The equation of state of the t–J model on the chain

Spin-½ electrons move on an infinite one-dimensional lattice, and the operators c are projected so that no site is doubly occupied. The bonds are j–(j+1). Each site has two bonds.

  H = Σ_bonds [−t T_ij + J(S_i·S_j − (1/4) n_i n_j)],

with T_ij = Σ_σ (c†_iσ c_jσ + h.c.), n_i = n_i↑ + n_i↓ and S_i the spin at i. Here t = 1 and J = 2. Let e(n) be the ground-state energy per site at n electrons per site. What do bounds on it prove about the chemical potential, the charge gap at n = 1/2 and phase separation?

Bounds are rounded outwards (lower ones down, upper ones up), the lines' intercepts down and trial values Φ up; a tiny safety margin can shift even round values. Percentages come from the printed numbers.

Lower bounds come from Anderson's argument. In a symmetry-averaged state equivalent terms have equal means, so one cell of H − μ Σ n_i has the same mean as any cluster operator h with the same total coefficient for each type of term. That mean is at least the lowest level of h over all particle numbers. The coefficients are optimized on the sites 0 1 2 3 4, and then on 0 1 2 3 4 5 6 7 8 9, there with T_ij and S_i·S_j allowed on further pairs, in 7 s a point. Upper bounds are from matrix-product states of bond dimension up to 56. The gap between the two is given relative to the energy that the upper bound gains over uncorrelated sites, filled at random.

At n = 1/2, with sites numbered from 1 as listed, the coefficients on five sites, at μ = −1.41, round to
  h = −0.37(T_12 + T_45)/2 − 0.63(T_23 + T_34)/2 + 0.78(S_1·S_2 + S_4·S_5)/2 + 1.22(S_2·S_3 + S_3·S_4)/2 − 0.14(n_1 n_2 + n_4 n_5)/2 − 0.36(n_2 n_3 + n_3 n_4)/2 + 0.2(n_1 + n_5)/2 + 0.72(n_2 + n_4)/2 + 0.49 n_3.
With 0, 1, 2, … electrons the lowest levels are about 0.00, −0.12, −0.241, −0.241, −0.225, −0.03. The proved minimum gives e ≥ −0.2410 − 1.41 × 0.5 = −0.9460. A separate certificate, not shown, has less rounded coefficients, and its own minimum over all particle numbers gives −0.9458.

The table's other lower bounds, including all those on 10 sites, come from separate certificates that are not shown. Unless stated otherwise, what follows uses the better lower bound in each row. Each certificate holds at every density, as a line of slope μ below e(n).
n | lower bound, 5 sites | lower bound, 10 sites | upper bound | uncorrelated sites | gap | the better bound's line
1/5 | −0.4001 | −0.4001 | −0.3934 | −0.0200 | 1.8% | −0.0001 − 2n
1/4 | −0.5001 | −0.4932 | −0.4872 | −0.0313 | 1.3% | −0.0317 − 1.846n
1/3 | −0.6667 | −0.6446 | −0.6369 | −0.0556 | 1.3% | −0.0493 − 1.786n
2/5 | −0.8001 | −0.7617 | −0.7492 | −0.0800 | 1.9% | −0.0973 − 1.661n
1/2 | −0.9458 | −0.9148 | −0.9033 | −0.1250 | 1.5% | −0.1818 − 1.466n
3/5 | −1.0809 | −1.0546 | −1.0380 | −0.1800 | 1.9% | −0.3232 − 1.219n
2/3 | −1.1655 | −1.1310 | −1.1164 | −0.2222 | 1.6% | −0.401 − 1.095n
3/4 | −1.2647 | −1.2172 | −1.2016 | −0.2813 | 1.7% | −0.486 − 0.975n
4/5 | −1.3212 | −1.2644 | −1.2461 | −0.3200 | 2.0% | −0.6076 − 0.821n
Exactly, e(0) = 0.

Since e is convex, its slopes on either side of n lie between those of any chords to a lower and a higher density. The best chords give:
  n = 1/5: μ ≥ (−0.4001 − 0)/0.2 ≥ −2.01 and μ ≤ (−0.6369 + 0.4001)/(2/15) ≤ −1.77
  n = 1/4: μ ≥ (−0.4932 − 0)/0.25 ≥ −1.98 and μ ≤ (−0.6369 + 0.4932)/(1/12) ≤ −1.72
  n = 1/3: μ ≥ (−0.6446 + 0.3934)/(2/15) ≥ −1.89 and μ ≤ (−0.7492 + 0.6446)/(1/15) ≤ −1.56
  n = 2/5: μ ≥ (−0.7617 + 0.4872)/0.15 ≥ −1.83 and μ ≤ (−0.9033 + 0.7617)/0.1 ≤ −1.41
  n = 1/2: μ ≥ (−0.9148 + 0.7492)/0.1 ≥ −1.66 and μ ≤ (−1.0380 + 0.9148)/0.1 ≤ −1.23
  n = 3/5: μ ≥ (−1.0546 + 0.9033)/0.1 ≥ −1.52 and μ ≤ (−1.2016 + 1.0546)/0.15 ≤ −0.98
  n = 2/3: μ ≥ (−1.1310 + 0.9033)/(1/6) ≥ −1.37 and μ ≤ (−1.2461 + 1.1310)/(2/15) ≤ −0.86
  n = 3/4: μ ≥ (−1.2172 + 1.0380)/0.15 ≥ −1.20 and μ ≤ (−1.2461 + 1.2172)/0.05 ≤ −0.57
  n = 4/5: μ ≥ (−1.2644 + 1.1164)/(2/15) ≥ −1.11
The charge gap at n = 1/2, the jump of the slope, is at most −1.23 + 1.66 = 0.43. Chords cannot show that it is positive.

If two densities coexist, e is linear between them. That rules out these pairs, and any that enclose them:
  0 and 1/3: mixed with weights 2/5 and 3/5, they have energy at least −0.3868, but e(1/5) ≤ −0.3934;
  1/4 and 1/2: mixed with weights 2/3 and 1/3, they have energy at least −0.6338, but e(1/3) ≤ −0.6369;
  1/3 and 3/5: mixed with weights 3/8 and 5/8, they have energy at least −0.9009, but e(1/2) ≤ −0.9033;
  2/5 and 2/3: mixed with weights 5/8 and 3/8, they have energy at least −0.9002, but e(1/2) ≤ −0.9033;
  1/2 and 3/4: mixed with weights 3/5 and 2/5, they have energy at least −1.0358, but e(3/5) ≤ −1.0380.

At a given μ the density minimizes e − μn. A line a + sn and a trial value Φ of e − μn then require a + (s − μ)n ≤ Φ.
  At μ = −1.8 the state with n = 1/4 reaches −0.0372, so n ≥ (−0.0372 + 0.0001)/(−2 + 1.8) ≥ 0.18 and n ≤ (−0.0372 + 0.0973)/(−1.661 + 1.8) ≤ 0.44.
  At μ = −1.5 the state with n = 1/2 reaches −0.1533, so n ≥ (−0.1533 + 0.0493)/(−1.786 + 1.5) ≥ 0.36 and n ≤ (−0.1533 + 0.3232)/(−1.219 + 1.5) ≤ 0.61.
  At μ = −1.3 the state with n = 3/5 reaches −0.2580, so n ≥ (−0.2580 + 0.1818)/(−1.466 + 1.3) ≥ 0.45 and n ≤ (−0.2580 + 0.4010)/(−1.095 + 1.3) ≤ 0.70.
  At μ = −1.1 the state with n = 2/3 reaches −0.3830, so n ≥ (−0.3830 + 0.1818)/(−1.466 + 1.1) ≥ 0.54 and n ≤ (−0.3830 + 0.6076)/(−0.821 + 1.1) ≤ 0.81.